Classical Heisenberg spins on the spinel cation lattice, with J₁, J₂, J₃ and J₅′

The infinite spinel cation lattice has sites (1,1,−3), (3,−1,−1) of type A and (0,0,0), (2,2,0), (2,0,2), (0,2,2) of type B, repeated with periods (4,4,0), (4,0,4) and (0,4,4), with metric R² = x² + y² + z². Each site has a classical unit vector S in three dimensions, and H = Σ J Sᵢ·Sⱼ, counting each pair once, with couplings labelled by symmetry class.

class | R² | example | pairs per site
1 | 8 | (0,0,0) to (2,2,0), B–B | 2
2 | 11 | (−3,1,1) to (0,0,0), A–B | 4
3 | 12 | (−1,3,−1) to (−3,1,1), A–A | 2/3
5′ | 27 | (3,3,3) to (0,0,0), A–B, Δz = ±3 | 4/3

Bound the ground-state energy per site, E₀, for (J₁, J₂, J₃, J₅′) = (3, 1, 3, 1), (10, 2, 4, 3), (4, −2, 3, 1) and (8, 4, 6, 1).

Decimal bounds are rounded outwards (lower ones down, upper ones up). Gaps come from the printed bounds.

The Luttinger–Tisza method relaxes |S| = 1 on every site to ⟨|S|²⟩ = 1 on average. The energy is then a quadratic form in Fourier modes, so E₀ ≥ min λ(k), where λ is the lowest eigenvalue of Λ = ½ Σ J e^(ik·r), summed over the separations r from one sublattice to another. Here k·r = ux + vy + wz, and the sublattices are those of (1,1,−3), (3,−1,−1), (0,0,0), (0,2,2), (2,0,2) and (2,2,0). The nonzero upper entries are
Λ₁₂ = 2J₃(cos 2u cos 2v cos 2w + i sin 2u sin 2v sin 2w)
Λ₁₃ = (1/2)J₂(e^(i(3u−v−w)) + e^(i(−u+3v−w)) + e^(i(−u−v+3w))) + (1/2)J₅′ e^(i(3u+3v+3w))
Λ₁₄ = (1/2)J₂(e^(i(3u+v+w)) + e^(i(−u+v−3w)) + e^(i(−u−3v+w))) + (1/2)J₅′ e^(i(3u−3v−3w))
Λ₁₅ = (1/2)J₂(e^(i(u+3v+w)) + e^(i(u−v−3w)) + e^(i(−3u−v+w))) + (1/2)J₅′ e^(i(−3u+3v−3w))
Λ₁₆ = (1/2)J₂(e^(i(u+v+3w)) + e^(i(u−3v−w)) + e^(i(−3u+v−w))) + (1/2)J₅′ e^(i(−3u−3v+3w))
Λ₂₃ = (1/2)J₂(e^(i(u+v−3w)) + e^(i(u−3v+w)) + e^(i(−3u+v+w))) + (1/2)J₅′ e^(i(−3u−3v−3w))
Λ₂₄ = (1/2)J₂(e^(i(u+3v−w)) + e^(i(u−v+3w)) + e^(i(−3u−v−w))) + (1/2)J₅′ e^(i(−3u+3v+3w))
Λ₂₅ = (1/2)J₂(e^(i(3u+v−w)) + e^(i(−u+v+3w)) + e^(i(−u−3v−w))) + (1/2)J₅′ e^(i(3u−3v+3w))
Λ₂₆ = (1/2)J₂(e^(i(3u−v+w)) + e^(i(−u+3v+w)) + e^(i(−u−v−3w))) + (1/2)J₅′ e^(i(3u+3v−3w))
Λ₃₄ = J₁ cos(2v+2w)
Λ₃₅ = J₁ cos(2u+2w)
Λ₃₆ = J₁ cos(2u+2v)
Λ₄₅ = J₁ cos(2u−2v)
Λ₄₆ = J₁ cos(2u−2w)
Λ₅₆ = J₁ cos(2v−2w)

Symmetric points of the zone, with some exact eigenvalues, are:
k₁ = (0°, 0°, 0°): −2J₃, −J₁ (×3), and two more
k₂ = (45°, 0°, 0°): −J₁ (×2), and four more
k₃ = (45°, 22.5°, 0°): J₁ (×2), and four more
k₄ = (22.5°, 22.5°, 22.5°): −J₁ (×2), and four more

For (3, 1, 3, 1), in terms of each class's mean C = ⟨Sᵢ·Sⱼ⟩, the energy per site is E = 6C₁ + 4C₂ + 2C₃ + (4/3)C₅′ ≥ −40/3. A squared sum of the spins a, b, c, … of a cluster is never negative, and averaging it over the cluster's symmetry images constrains these means. Brackets give the classes of its pairs. Elaborate squares can do better than simple ones, but are listed only where they match the best bound from λ.
On the 5-site cluster a (3,−1,−1), b (0,0,0), c (2,2,0), d (2,0,2), e (0,2,2) [bc, bd, be, cd, ce, de in class 1; ab, ac, ad in 2; ae in 5′], L₁ = ⟨|a + b + c + d + e|²⟩ = 5 + 12C₁ + 6C₂ + 2C₅′ ≥ 0.
On the tetrahedron a (3,−1,−1), b (0,0,0), c (1,−3,1), d (2,0,2) [bd in 1; ab, ad, bc, cd in 2; ac in 3], ⟨|a + b + c + d|²⟩ = 4 + 2C₁ + 8C₂ + 2C₃, so L₂ = 2 + C₁ + 4C₂ + C₃ ≥ 0. So E + 106/21 = (10/21)L₁ + (2/7)L₂ + (12/7)(1 + C₃) + (8/21)(1 + C₅′) ≥ 0.
In floating point, λ = −6, −3, −3, −3.6235 at the symmetric points. The least found is −6, at k₁. That is weaker than the bound so far. The eigenvector at (0°, 0°, 0°) would need |S|² = (3, 3, 0, 0, 0, 0) on the sublattices.
Lyons and Kaplan fix ⟨|S|²⟩ on each type of site, so a shift of Λ’s diagonal that sums to zero costs unit spins nothing. Adding 22/9 on A and −11/9 on B lifts the least λ to −4.5091, at k = (6°, 6°, 6°). A grid of N steps along each reciprocal period misses at most B(2π/N)²/8, where B sums bounds on Λ's second derivatives in those phases. With B = 171/16, the grid N = 256 (refined only where needed, in interval arithmetic) has the least λ = −4.5091, and so proves E₀ ≥ −4.5100, in 20 s.
Coplanar spins at azimuth k·r + φ on the site at r (one φ for each sublattice), with k = (0°, 0°, 10.3°), φ = (0°, 180°, 90°, −90°, −90°, 90°), all at polar angle 90° (as whenever none is given), have C = (−0.290706, −0.051979, −0.936060, −0.513541) and E ≤ −4.5089. So −4.5100 ≤ E₀ ≤ −4.5089. Relative to the size of the upper bound, the gaps were 196% (bonds), 12% (squares) and 0.024% (Lyons–Kaplan, mostly from the grid).

For (10, 2, 4, 3), E = 20C₁ + 8C₂ + (8/3)C₃ + 4C₅′ ≥ −104/3.
On the sites of L₁, ⟨|a + b + c + d + 2e|²⟩ = 8 + 18C₁ + 6C₂ + 4C₅′, so L₃ = 4 + 9C₁ + 3C₂ + 2C₅′ ≥ 0. So E + 34/3 = (2/3)L₁ + (4/3)L₃ + (8/3)(1 + C₃) ≥ 0.
Here λ = −10, −10, −10.0990, −10 at the symmetric points. The least found is −10.8115, at k = (11.5°, 0°, 0°). With B = 2187/64, the grids N = 8, 64, 8192 have the least λ = −10.8110, −10.8110, −10.8115, and so prove E₀ ≥ −13.5, −10.853, −10.8116, in 10 s. The eigenvector there would need |S|² = (1.230, 1.230, 0.885, 0.885, 0.885, 0.885) on the sublattices.
Adding 1/2 on A and −1/4 on B lifts the least λ to −10.7827, at k = (10.7°, 0°, 0°). With B = 2187/64, the grid N = 8192 has the least λ = −10.78267, and so proves E₀ ≥ −10.7827, in 10 s.
Coplanar spins with k = (10.7°, 0°, 0°), φ = (0°, 180°, 90°, 90°, −90°, −90°) have C = (−0.287371, −0.053355, −0.931056, −0.531399) and E ≤ −10.7826. So −10.7827 ≤ E₀ ≤ −10.7826. The gaps were 222% (bonds), 5.1% (squares), 0.27% (Luttinger–Tisza) and 0.00093% (Lyons–Kaplan, all from the grid and rounding).

For (4, −2, 3, 1), E = 8C₁ − 8C₂ + 2C₃ + (4/3)C₅′ ≥ −58/3.
On the regular tetrahedron a (0,0,0), b (2,2,0), c (2,0,2), d (0,2,2) [all pairs in class 1], ⟨|a + b + c + d|²⟩ = 4 + 12C₁, so L₄ = 1 + 3C₁ ≥ 0.
On the sites of L₂, ⟨|b + d − a − c|²⟩ = 4 + 2C₁ − 8C₂ + 2C₃, so L₅ = 2 + C₁ − 4C₂ + C₃ ≥ 0. So E + 22/3 = 2L₄ + 2L₅ + (4/3)(1 + C₅′) ≥ 0.
Here λ = −6, −4, −5.6056, −4 at the symmetric points. The least found is −6.1391, at k = (30°, 30°, 0°). With B = 837/64, the grids N = 8, 64, 8192 have the least λ = −6, −6.1371, −6.1391, and so prove E₀ ≥ −7.01, −6.153, −6.1392, in 6 s. The eigenvector there would need |S|² = (0.66, 0.66, 1.94, 0.40, 0.40, 1.94) on the sublattices.
Adding −2/17 on A and 1/17 on B lifts the least λ to −6.1197, at k = (30°, 30°, 0°). With B = 837/64, the grid N = 8192 has the least λ = −6.11969, and so proves E₀ ≥ −6.1197, in 5 s. The eigenvector there would need |S|² = (0.68, 0.68, 1.93, 0.39, 0.39, 1.93) on the sublattices.
Coplanar spins with k = (59.1°, 30.9°, 0°), φ = (0°, 180°, −141.4°, 90°, −90°, 141.4°) have C = (−0.32570, 0.24738, 0.22330, −0.80972) and E ≤ −5.2176. Noncoplanar spins with k = (29.5°, 29.5°, 0°), φ = (0°, 0°, 0°, 180°, 180°, 0°) and polar angles (37.3°, 142.7°, 90°, 144.4°, 35.6°, 90°) have C = (−0.331833, 0.152464, −0.535367, −0.478959) and E ≤ −5.5837. Noncoplanar spins, optimized in the 24-site cell with periods (8,0,0), (0,8,0), (4,4,8) (directions not listed), have C = (−1/3, 1/6, −1/2, −1/2) and E = −17/3. So −6.1197 ≤ E₀ ≤ −17/3. The gaps were 241% (bonds), 29% (squares), 8.3% (Luttinger–Tisza) and 8.0% (Lyons–Kaplan).

For (8, 4, 6, 1), E = 16C₁ + 16C₂ + 4C₃ + (4/3)C₅′ ≥ −112/3. Better, E + 12 = (2/3)L₁ + 3L₂ + (5/3)L₄ + (1 + C₃) ≥ 0.
Here λ = −12, −8, −9, −8 at the symmetric points. The least found is −12.0003, at k = (1.1°, 1.1°, 1.1°). That is weaker than the bound so far. The eigenvector there would need |S|² in about the ratio 1 : 1 : 0.01 : 0.001 : 0.001 : 0.001 on the sublattices.
Adding 121/50 on A and −121/100 on B lifts the least λ to −10.2747, at k = (29.6°, 29.6°, 0°). With B = 1431/64, the grid N = 8192 has the least λ = −10.27468, and so proves E₀ ≥ −10.2747, in 20 s. The eigenvector there would need |S|² = (0.195, 0.195, 2.317, 0.488, 0.488, 2.317) on the sublattices.
Coplanar spins with k = (0°, 0°, 7.7°), φ = (0°, 180°, 90°, −90°, −90°, 90°) have C = (−0.30940, −0.04145, −0.96410, −0.39234) and E ≤ −9.9931. So −10.2747 ≤ E₀ ≤ −9.9931. The gaps were 274% (bonds), 20% (squares) and 2.8% (Lyons–Kaplan).